Magnetization steps of spins 1/2 and 3/2 on a cube with a site inserted in each edge

Sites 1…8 have spin s = 3/2; sites 9…20 have spin s = 1/2. H = Σ J Sᵢ·Sⱼ over 24 bonds:
J = 1 on 1–9, 1–10, 1–11, 2–9, 2–12, 2–13, 3–12, 3–14, 3–15, 4–10, 4–14, 4–16, 5–16, 5–17, 5–18, 6–11, 6–17, 6–19, 7–13, 7–19, 7–20, 8–15, 8–18, 8–20
Bound the lowest energy E(S) of each total spin. With M the total Sᶻ, which M are provably the ground state's in H − hM?

Bounds on E(S) are rounded outwards (lower ones down, upper ones up). Gaps, steps and percentages come from the printed numbers.

The polarized state has E(18) = 24×0.75 = 18. A magnon Σ uᵢS⁻ᵢ lowers this by ε if εuᵢ = Σⱼ J sⱼ(uᵢ − uⱼ). Here Σⱼ J sⱼ is 1.5 on {1…8} and 3 on {9…20}, which leads to ε(ε − 3/2)(ε − 3)⁵(ε − 9/2)(ε² − (9/2)ε + 3/2)³(ε² − (9/2)ε + 3)³ = 0. The largest ε is 4.5. With each spin split into 2s spins 1/2, magnons are bosons whose hard cores and SᶻSᶻ repulsion (J > 0) only raise the energy, so E(18 − k) ≥ 18 − 4.5k, and ε is the saturation field. A mode with this ε has u = 1 on {1…8} and −2 on {9…20}.

For S = 8, split H − (189/62)M into solvable pieces and their symmetry images, whose minima add up to a lower bound. S(A) sums the spins on the sites A, and a ⊗ b → c gives the sizes of two spins and of their sum. M′ is a piece's own M:
  (14/31) S₁·S(9,10) − (21/31)M′ is least at 3/2 ⊗ 1 → 1/2: (14/31)×(−5/2) − (21/31)×(1/2) = −91/62 [24 images]
  (3/31) S₉·S(1,2) − (21/62)M′ is least at 1/2 ⊗ 3 → 5/2: (3/31)×(−2) − (21/62)×(5/2) = −129/124 [12 images]
Bonds in several pieces get their full J: 2×14/31 + 3/31 = 1 on 1–9 (and bonds equivalent by symmetry). The pieces' fields total 3×21/31 + 3×21/62 = 189/62 on 1…8; 4×21/31 + 21/62 = 189/62 on 9…20. The sum is −24×91/62 − 12×129/124 = −1479/31, so at M = S, E(S) ≥ −1479/31 + (189/62)S.

A moment bound minimizes ⟨H⟩ requiring only ⟨O†O⟩ ≥ 0 for spin polynomials O of a given degree (at degree 3, scalars and vectors on connected sites), and that S² acts as S(S+1) in the moments used. From degree 2 it also uses two facts about a sector's lowest state: ⟨[H, Sᵢ·Sⱼ×Sₖ]⟩ = 0, and ⟨[O, [H, O]]⟩ ≥ 0 for O = Σ c Sᵢ·Sⱼ. At S = 8 the sizes are 10 (<0.1 s), 415 (2 s) and 659 (2 s) moments. Certified bounds on E(S), with the pieces retuned for each S:
S | multiplets | magnons ≥ | pieces ≥ | degree 1 ≥ | degree 2 ≥ | degree 3 ≥ | trial ≤
17 | 19 | 13.500 | 13.384 | −5.251 | 13.325 | 13.496 | 13.500
16 | 178 | 9.000 | 8.769 | −9.501 | 8.808 | 9.059 | 9.119
15 | 1102 | 4.500 | 4.153 | −13.501 | 4.479 | 4.768 | 4.891
14 | 5093 | 0.000 | −0.462 | −17.251 | 0.360 | 0.669 | 0.842
13 | 18,791 | −4.500 | −5.077 | −20.751 | −3.531 | −3.196 | −2.983
12 | 57,712 | −9.000 | −9.693 | −24.001 | −7.180 | −6.818 | −6.578
11 | 151,696 | −13.500 | −13.637 | −27.001 | −10.576 | −10.199 | −9.939
10 | 347,828 | −18.000 | −16.910 | −29.751 | −13.711 | −13.334 | −13.072
9 | 705,052 | −22.500 | −20.182 | −32.251 | −16.579 | −16.221 | −15.972
8 | 1,275,000 | −27.000 | −23.323 | −34.501 | −19.169 | −18.854 | −18.630
7 | 2,068,872 | −31.500 | −24.000 | −36.501 | −21.466 | −21.221 | −21.040
6 | 3,020,212 | −36.000 | −24.000 | −38.251 | −23.292 | −23.231 | −23.202
5 | 3,963,324 | −40.500 | −24.000 | −39.751 | −22.807 | −22.717 | −22.510
4 | 4,648,976 | −45.000 | −24.000 | −39.437 | −22.340 | −22.210 | −21.879
3 | 4,807,152 | −49.500 | −24.000 | −38.148 | −21.916 | −21.746 | −21.248
2 | 4,243,054 | −54.000 | −24.000 | −36.877 | −21.549 | −21.346 | −20.717
1 | 2,929,002 | −58.500 | −24.000 | −35.616 | −21.262 | −21.032 | −20.404
0 | 1,046,956 | −63.000 | −24.000 | −33.974 | −21.087 | −20.833 | −20.375

Relative to the spectrum's width, about 18 + 23.202 = 41.202, the worst gaps to the trial energies are 103% for magnons (at S = 0), 11% for pieces (at S = 8), 46% for degree 1 (at S = 17), 2.1% for degree 2 (at S = 1) and 1.5% for degree 3 (at S = 2).

M = S is lowest wherever its trial energy − hS is below the lower bound − hS′ of every other spin S′. That proves these steps below saturation:
  M = 6 between h = 0 and −21.221 + 23.202 = 1.981
  M = 16 between h = 9.119 − 4.768 = 4.351 and 13.5 − 9.119 = 4.381
  M = 17 between h = 13.5 − 9.059 = 4.441 and 18 − 13.5 = 4.5
The widest of these, at 1/3 of the full M, spans 44% of the saturation field. With the upper and lower bounds swapped, the same test shows that S = 0, 1, 2, 3, 4 and 5 are never lowest at any h ≥ 0. The table leaves M = 7, 8, 9, 10, 11, 12, 13, 14 and 15 undecided. The graph is bipartite, so Lieb–Mattis gives S = 6 at h = 0 without any numerics.